Sum-rule bounds on the polarizability of H₃CBe⁺

H₃CBe⁺ has C–Be in that order along the threefold axis z, and one H in the yz plane. It has C–H = 1.11 Å, C–Be = 1.65 Å and ∠HCBe = 110°. Ĥ is the Coulomb Hamiltonian of 8 electrons (4 more are frozen) in 8 orbitals: 3a₁² 1e⁴ 4a₁² of Hartree–Fock (RHF) in aug-cc-pVDZ, and the 4 virtual combinations spanning their coupled response to an electric field along z. Its rounded integrals define a finite-basis problem, not the continuum one. Energies are in Eh, with totals counted from E(RHF) = −53.924 Eh. The Fock levels are 3a₁ −1.130 (53% on C), 1e −0.746 (57% on C), 4a₁ −0.675 (60% on C), v₁ −0.242 (89% on Be), v₂ 0.018 and v₃ 0.228. Percentages are uncertified weights of orbitals on sets of like atoms and, below, of vectors in excitations i → a of the RHF determinant (only the largest are listed).

ψ is the lowest of 924 ¹A′ states (in Cs). An excited state n, at ω above it, has strength s = |⟨n|Z|ψ⟩|², where Z sums the electrons' coordinates. Bound α_zz = 2Σs/ω in atomic units, from the sums m_k = Σsωᵏ, which are expectation values in ψ, and a sharp floor under ω. Bounds are rounded outwards. Widths are taken from the printed bounds; other table entries, intermediate steps and diagnostics use unrounded values.

Z takes ψ into 923 excited ¹A′ states, as 43% 4a₁ → v₁, 41% 1e → v₂ and 9.5% 4a₁ → v₃. The lowest (89% 4a₁ → v₁) has ω ≥ Δ = 0.181. Both ψ and Δ come from an untimed diagonalization, and are then verified. The sums are m₀ = 5.85550, m₁ = 2.36155, m₂ = 1.28397 and m₃ = 0.833070. Putting every ω at Δ gives Unsöld's α_zz ≤ 2m₀/Δ = 11.711/0.181 ≈ 64.8. The mean is a₁ = m₁/m₀ = 0.40330, so by convexity α_zz ≥ 11.711/0.40330 ≈ 29.0. With the variance b₁² = m₂/m₀ − a₁² ≈ 0.05662, the worst case is a 2×2 matrix with elements a₁, b₁ and a* that has one level at Δ. That needs a* = 0.181 + 0.05662/(0.40330 − 0.181) ≈ 0.4357, so α_zz ≤ 11.711/(0.40330 − 0.05662/0.4357) ≈ 42.9. From m₃ the true element is a₂ ≈ 0.5475, and 11.711/(0.40330 − 0.05662/0.5475) ≈ 39.0 is a lower bound again. In general the sums through m_2k fix k Lanczos steps, and α_zz = 2m₀/(a₁ − b₁²/(a₂ − b₂²/…)). As the derivatives of 1/ω alternate in sign, this is too low when cut off after a_k (Gauss), and too high when closed by the a* that puts a pole at Δ (Radau):
k | a_k | b_k | a* | α_zz ≥ | ≤ | width/middle
1 | 0.4033 | 0.2380 | 0.4357 | 29.0 | 42.9 | 39%
2 | 0.5475 | 0.3235 | 1.117 | 39.0 | 42.1 | 7.6%
3 | 1.349 | 0.4867 | 1.204 | 41.40 | 41.93 | 1.3%
4 | 1.568 | 0.6965 | 1.513 | 41.78 | 41.91 | 0.31%
5 | 1.964 | 0.7960 | 1.585 | 41.872 | 41.901 | 0.069%
6 | 2.215 | 1.104 | 2.115 | 41.8910 | 41.8996 | 0.021%

The 6 steps take 4 ms. At k = 2, Gauss puts the rounded strengths 3.777 at 0.227 and 2.079 at 0.724, and Radau 2.962 at 0.181, 2.811 at 0.612 and 0.083 at 1.275. The uncertified spectrum's main lines are 2.91 at 0.181 (89% 4a₁ → v₁), 1.02 at 0.516 (77% 1e → v₂) and 1.60 at 0.643 (71% 4a₁ → v₃). Radau's pole at Δ gives 78% of its bound, and the real level 77% of α_zz. The upper side has 4.9% of the unrounded slack. The oscillator strengths sum to 2m₁ = 4.72, against 8 active electrons.

For comparison, coupled Hartree–Fock with all electrons and all of aug-cc-pVDZ gives α_zz = 31.1 (uncertified). At a frequency ν < 0.181, 2/ω becomes 1/(ω − ν) + 1/(ω + ν). At k = 6, the ν² coefficient of α_zz lies in [1008.5, 1010.8], and α_zz(ν) in:
ν | k = 1 | k = 2 | k = 6
0.054 | [29.5, 46.3] | [41.0, 45.4] | [45.110, 45.128]
0.11 | [31.3, 63.4] | [49.4, 61.6] | [61.013, 61.107]
0.16 | [34.4, 166.9] | [72.3, 159.8] | [155.8, 157.8]

Changing C–Be from 1.65 Å, with new orbitals:
C–Be | Δ | m₀ | a₁ | b₁ | α_zz at k = 1 | at k = 6
1.40 Å | 0.210 | 4.898 | 0.4533 | 0.198 | [21.6, 28.2] | [26.8785, 26.8880]
1.90 Å | 0.161 | 6.845 | 0.3543 | 0.260 | [38.6, 61.7] | [60.803, 60.836]

So α_zz rises at each step from 1.40 Å to 1.90 Å.